Closed walks for free fermions on the complete bipartite graph of 3 + 4 sites

Each site has one fermion mode, and the number of particles is free. Enclose the lowest eigenvalue E₀ of
  H = (−c₁†c₄ − c₁†c₅ − c₁†c₆ − c₁†c₇ − c₂†c₄ − c₂†c₅ − c₂†c₆ − c₂†c₇ − c₃†c₄ − c₃†c₅ − c₃†c₆ − c₃†c₇ + h.c.)

Bounds, including intermediate ones, are rounded outwards (lower ones down, upper ones up). Percentages come from the rounded numbers as printed.

Let T be the one-particle matrix. Filling its negative levels gives E₀ = (tr T − S)/2, with S = tr |T|. S is bounded through the traces of powers of T, which are sums over closed walks. Here tr T = 0. Applied to each site's unit vector, T, T² and T³ give
  site 1 (and 2, 3, in another order): (0, 0, 0, −1, −1, −1, −1), (4, 4, 4, 0, 0, 0, 0), (0, 0, 0, −12, −12, −12, −12)
  site 4 (and 5, 6, 7): (−1, −1, −1, 0, 0, 0, 0), (0, 0, 0, 3, 3, 3, 3), (−12, −12, −12, 0, 0, 0, 0)
Their squared norms add up to tr T² = 3·4 + 4·3 = 24, tr T⁴ = 3·48 + 4·36 = 288 and tr T⁶ = 3·576 + 4·432 = 3456. By Hölder's inequality, √((tr T²)³/tr T⁴) ≤ S ≤ √(n tr T²) for n sites. That is √(24³/288) ≤ S ≤ √(7·24), or 6.9282 ≤ S ≤ 12.9615.

By the rows' sums of absolute values, every level has a size x between 0 and 4. Sum over the levels a polynomial that is nonnegative there, and whose only odd power is x:
  (x − 1)²(4 − x)(x + 6) = −x⁴ + 27x² − 50x + 24, so S ≤ (−288 + 27·24 + 24·7)/50 = 10.56
  (2x² − 7x + 1)²(4x² + 28x + 51) = 16x⁶ − 368x⁴ + 2315x² − 686x + 51, so S ≤ (16·3456 − 368·288 + 2315·24 + 51·7)/686 = 747/98 ≤ 7.6225
Finally, E₀ = −S/2.

Hence −3.8113 ≤ E₀ ≤ −3.4641, a gap of 10% of the upper bound's depth below the spectrum's mean (at 0). Numerically (uncertified) E₀ ≈ −3.464102, so the lower bound has all of the slack, but for rounding.